27 free fermions in a polyomino of 16 squares

· · · · A · ·
· · · · B · ·
· · · C D · ·
E F G H I J K
· L M N · · ·
· · O P · · ·

A to P are unit squares. Spinless fermions fill the lowest 27 levels λₙ of the continuum −∇² in their union, which has hard walls. Bound each level and the total energy. Do these levels obey Pólya's conjecture?

Bounds are rounded outwards (lower ones down, upper ones up), and the levels' ratios to Pólya's bound are rounded down. Gaps and percentages come from the printed bounds.

With area 16, the Li–Yau bound on the sum is 2π×27²/16 ≥ 286.2. Cutting the region into rectangles, and freeing each side that isn't entirely wall, lowers every level. A rectangle's levels are π² times the sum of (half-waves/length)² along x and y:

piece | size | hard on | levels/π²
AB | 1×2 | left, right, top | 1 + (1/4)² = 17/16; 1 + (3/4)² = 25/16; too high: 1 + (5/4)² = 41/16
CH | 1×2 | top | 0 + (1/4)² = 1/16; 0 + (3/4)² = 9/16; 1 + (1/4)² = 17/16; 0 + (5/4)² = 25/16; 1 + (3/4)² = 25/16; too high: 1 + (5/4)² = 41/16
D | 1×1 | right | (1/2)² + 0 = 1/4; (1/2)² + 1 = 5/4; (3/2)² + 0 = 9/4; too high: (3/2)² + 1 = 13/4
EFG | 3×1 | left, top | (1/6)² + (1/2)² = 5/18; (1/2)² + (1/2)² = 1/2; (5/6)² + (1/2)² = 17/18; (7/6)² + (1/2)² = 29/18; too high: (1/6)² + (3/2)² = 41/18
I | 1×1 | bottom | 0 + (1/2)² = 1/4; 1 + (1/2)² = 5/4; 0 + (3/2)² = 9/4; too high: 1 + (3/2)² = 13/4
JK | 2×1 | right, bottom, top | (1/4)² + 1 = 17/16; (3/4)² + 1 = 25/16; too high: (5/4)² + 1 = 41/16
L | 1×1 | left, bottom | (1/2)² + (1/2)² = 1/2; too high: (1/2)² + (3/2)² = 5/2
MNOP | 2×2 | right, bottom | (1/4)² + (1/4)² = 1/8; (1/4)² + (3/4)² = 5/8; (3/4)² + (1/4)² = 5/8; (3/4)² + (3/4)² = 9/8; (1/4)² + (5/4)² = 13/8; (5/4)² + (1/4)² = 13/8; (3/4)² + (5/4)² = 17/8; (5/4)² + (3/4)² = 17/8; too high: (1/4)² + (7/4)² = 25/8

Hard partitions raise every level:

piece | size | levels/π²
AB | 1×2 | 1 + (1/2)² = 5/4; 1 + 1 = 2; 1 + (3/2)² = 13/4; too high: 2² + (1/2)² = 17/4
CDHI, MNOP | 2×2 | (1/2)² + (1/2)² = 1/2; (1/2)² + 1 = 5/4; 1 + (1/2)² = 5/4; 1 + 1 = 2; (1/2)² + (3/2)² = 5/2; (3/2)² + (1/2)² = 5/2; 1 + (3/2)² = 13/4; (3/2)² + 1 = 13/4; too high: (1/2)² + 2² = 17/4
EFG | 3×1 | (1/3)² + 1 = 10/9; (2/3)² + 1 = 13/9; 1 + 1 = 2; (4/3)² + 1 = 25/9; too high: (5/3)² + 1 = 34/9
JK | 2×1 | (1/2)² + 1 = 5/4; 1 + 1 = 2; (3/2)² + 1 = 13/4; too high: (1/2)² + 2² = 17/4
L | 1×1 | 1 + 1 = 2; too high: 1 + 2² = 5

Crouzeix–Raviart levels μₙ on triangles of diameter at most h give 1/λₙ ≤ 1/μₙ + (0.1893h)² (Liu). This proves λ₂₉ ≥ 31.8, which lets the Lehmann–Goerisch method turn 28 piecewise polynomial Ritz functions into lower bounds. Level by level, there are four lower bounds and two upper ones:

n | ≥ cut | ≥ enclosing 7×6 box | ≥ Liu | ≥ Lehmann | ≤ Ritz | ≤ partitioned
1 | 0.61 | 0.47 | 2.50 | 2.52201 | 2.52202 | 4.94
2 | 1.23 | 1.07 | 4.13 | 4.16111 | 4.16113 | 4.94
3 | 2.46 | 1.29 | 5.40 | 5.42490 | 5.42492 | 10.97
4 | 2.46 | 1.90 | 6.86 | 6.91331 | 6.91334 | 12.34
5 | 2.74 | 2.08 | 9.45 | 9.53094 | 9.53097 | 12.34
6 | 4.93 | 2.66 | 9.70 | 9.78973 | 9.78976 | 12.34
7 | 4.93 | 2.90 | 10.37 | 10.45331 | 10.45334 | 12.34
8 | 5.55 | 3.27 | 11.28 | 11.35799 | 11.35802 | 12.34
9 | 6.16 | 3.49 | 11.90 | 11.97058 | 11.97060 | 12.34
10 | 6.16 | 4.28 | 12.21 | 12.28235 | 12.28236 | 14.26
11 | 9.32 | 4.31 | 12.97 | 13.05279 | 13.05281 | 19.74
12 | 10.48 | 4.58 | 14.21 | 14.29889 | 14.29892 | 19.74
13 | 10.48 | 5.19 | 15.60 | 15.72110 | 15.72114 | 19.74
14 | 10.48 | 5.30 | 16.15 | 16.25732 | 16.25735 | 19.74
15 | 11.10 | 5.69 | 17.02 | 17.14395 | 17.14398 | 19.74
16 | 12.33 | 6.13 | 18.71 | 18.91636 | 18.91644 | 19.74
17 | 12.33 | 6.19 | 19.37 | 19.55579 | 19.55584 | 24.68
18 | 15.42 | 7.05 | 19.60 | 19.73920 | 19.73921 | 24.68
19 | 15.42 | 7.50 | 21.21 | 21.41525 | 21.41532 | 24.68
20 | 15.42 | 7.52 | 22.32 | 22.58881 | 22.58895 | 24.68
21 | 15.42 | 7.60 | 22.77 | 23.04206 | 23.04220 | 27.42
22 | 15.90 | 7.65 | 24.13 | 24.37519 | 24.37542 | 32.08
23 | 16.03 | 8.34 | 25.36 | 25.64734 | 25.64760 | 32.08
24 | 16.03 | 8.66 | 26.56 | 26.85163 | 26.85212 | 32.08
25 | 20.97 | 9.42 | 27.14 | 27.44992 | 27.45050 | 32.08
26 | 20.97 | 9.71 | 27.60 | 27.99246 | 27.99311 | 32.08
27 | 22.20 | 10.07 | 28.77 | 29.09971 | 29.10127 | 32.08

Below, bracketing sums the cut and partitioned columns, and the finer Liu row and the last row sum theirs. The other rows are separate runs. Rows with a polynomial degree use Lehmann–Goerisch and Ritz, on meshes that are plain or graded towards the re-entrant corners. Liu's totals are compared with the last upper bound.

method | size | total ≥ | total ≤ | gap/upper | time
bracketing | 8 and 6 pieces | 287 | 547 | 48% | –
Liu, h = 0.35 | 716 edges | 393.7 | – | 12% | 0.2 s
Liu, h = 0.088 | 12080 edges | 443.2 | – | 0.97% | 3.6 s
degree 2 | 205 functions | 349 | 468 | 25% | 50 ms
degree 3 | 499 functions | 441.1 | 449.0 | 1.8% | 80 ms
degree 3, graded | 1111 functions | 444.6 | 448.2 | 0.80% | 0.2 s
degree 5, graded | 4951 functions | 447.5540 | 447.5587 | 0.0011% | 0.8 s

Pólya's λₙ ≥ 4πn/16 holds for all 27: in order, the levels are at least 3.21, 2.64, 2.30, 2.20, 2.42, 2.07, 1.90, 1.80, 1.69, 1.56, 1.51, 1.51, 1.53, 1.47, 1.45, 1.50, 1.46, 1.39, 1.43, 1.43, 1.39, 1.41, 1.41, 1.42, 1.39, 1.37, 1.37 times as high. Summed, it would give 296.8, or 66% of the last upper bound.